A moment bootstrap for the spinless t–V model on the honeycomb lattice at n = 1/3

Spinless fermions move on an infinite two-dimensional lattice with sites A and B in each cell. Each cell's bonds, with the far end's cell offset in brackets, are A–B, B–A(1,0), B–A(0,1). Each site has three bonds.

  H = Σ_bonds [−t T_ij + V n_i n_j],

with T_ij = c†_i c_j + h.c. and n_i = c†_i c_i. Here t = 1 and V = 2. There are n = 1/3 fermions per site, or 2/3 per cell, and e is the ground-state energy per site. Which families of operators raise the lower bound on e most?

Bounds on e are rounded outwards (lower ones down, upper ones up), and a tiny safety margin can shift even round values. Gaps and percentages come from the rounded bounds.

For any operators O_a, the matrix ⟨O_a† O_b⟩ is positive semidefinite. The expectation values (moments) of a ground state averaged over the symmetries of H obey this. So the least energy of all symmetric moments that do, and that have the given density, is a lower bound, which a sum of squares certifies. Sites are named by position, so B10 is site B of cell (1,0). The equation of motion
  [c(A11), H] = −[c(B01) + c(B10) + c(B11)] + 2 [n(B01) + n(B10) + n(B11)] c(A11)
suggests which O to try.

Positive density matrices on single bonds, kept throughout, give e ≥ −1.0001. At that optimum the amplitudes g = ⟨c†_i c_j⟩ around a site have Σg² = 3 × 0.333² ≈ 0.333, above Pauli's limit ⟨n⟩(1 − ⟨n⟩) = 0.333 × 0.667 ≈ 0.222. Operators are taken from windows: those of radius 0 to 5, counted in bonds, around the sites A00 B00 A01 hold 3, 8, 17, 28, 43 and 60 sites. Taking as O every c_i and c†_i in the largest window gives −0.6611. With windows of radius 0, 1, 2, 3 and 5 this bound is −1.0001, −0.7231, −0.6819, −0.6691 and −0.6611.

Upper bounds come from trial states. Uncorrelated sites, filled at random, have energy 1/3. A Hartree–Fock state in a tripled cell (densities that differ by up to 0.21 on equivalent sites) gives e ≤ −0.4646. Separate strips holding 11/12 of the bonds, in matrix-product states of bond dimension 120, give e ≤ −0.4813. A gap is the distance from a lower bound to −0.4813, relative to the energy 1/3 + 0.4813 ≈ 0.8146 gained over the uncorrelated sites.

Each round now tries every remaining family and keeps the best. One-site operators fill the window of radius 5, and the others that of radius 4, which has 54 bonds. Here a pair i, j is a bond; a triple i, j, k is any three connected sites; l is two bonds from i; ñ_i = n_i − ½. Adjoints are included. The 6-site ρ is the density matrix of the sites B00 A01 B01 A10 B10 A11. A ground state also has ⟨[H, O]⟩ = 0, which is tried for number-conserving O of low degree whose equation needs no new moments. Each entry is the rise of the rounded lower bound, in percent of the distance 0.1798 from −0.6611 to the upper bound, and 0 stands for anything under 0.05.
family | new moments at first | round 1 | round 2
{n_i, c†_i c_j} | 159 | 0 | 0.1
c_i c_j | 39 | 0 | 0
ñ_i c_j | 220 | 44.5 | kept
ñ_i ñ_j | 39 | 0 | 0
c_i c_j c_k | 121 | 0 | 0
c†_i c_l | 236 | 0 | 0
6-site ρ | 62 | 3.5 | 4.3
⟨[H, O]⟩ = 0 | 0 | no equations | 0.1

In the ladder each row adds to those above it. The last columns are some uncertified means at one optimum. Sums and limits use their unrounded values.
added | moments | largest matrix | seconds for this solve alone | lower bound | gap | T_ij | n_i n_j | Σg² | Pauli's limit
bonds only | 3 | 2 | <0.1 | −1.0001 | 64% | 0.667 | 0.000 | 0.333 | 0.222
c_i | 38 | 60 | 0.1 | −0.6611 | 22% | 0.441 | 0.000 | 0.146 | 0.222
ñ_i c_j | 258 | 168 | 2 | −0.5811 | 12% | 0.413 | 0.013 | 0.128 | 0.222
6-site ρ | 309 | 168 | 3 | −0.5733 | 11% | 0.412 | 0.015 | 0.128 | 0.222

From the bound −0.5733 after round 2, leaving out c_i costs 0.0931; ñ_i c_j costs 0.0815; 6-site ρ costs 0.0078.

The gap 0.0920 of the best bound splits among the terms of H by the difference of their uncertified means:
term | coefficient per site | mean in the bound | in the best trial state | part of the gap
T_ij | −1.5 | 0.412 | 0.387 | 0.038
n_i n_j | 3 | 0.015 | 0.033 | 0.054

Result: −0.5733 ≤ e ≤ −0.4813, a gap of 11%. The best mean-field energy found, −0.4646, is too high by 0.0167 to 0.1087.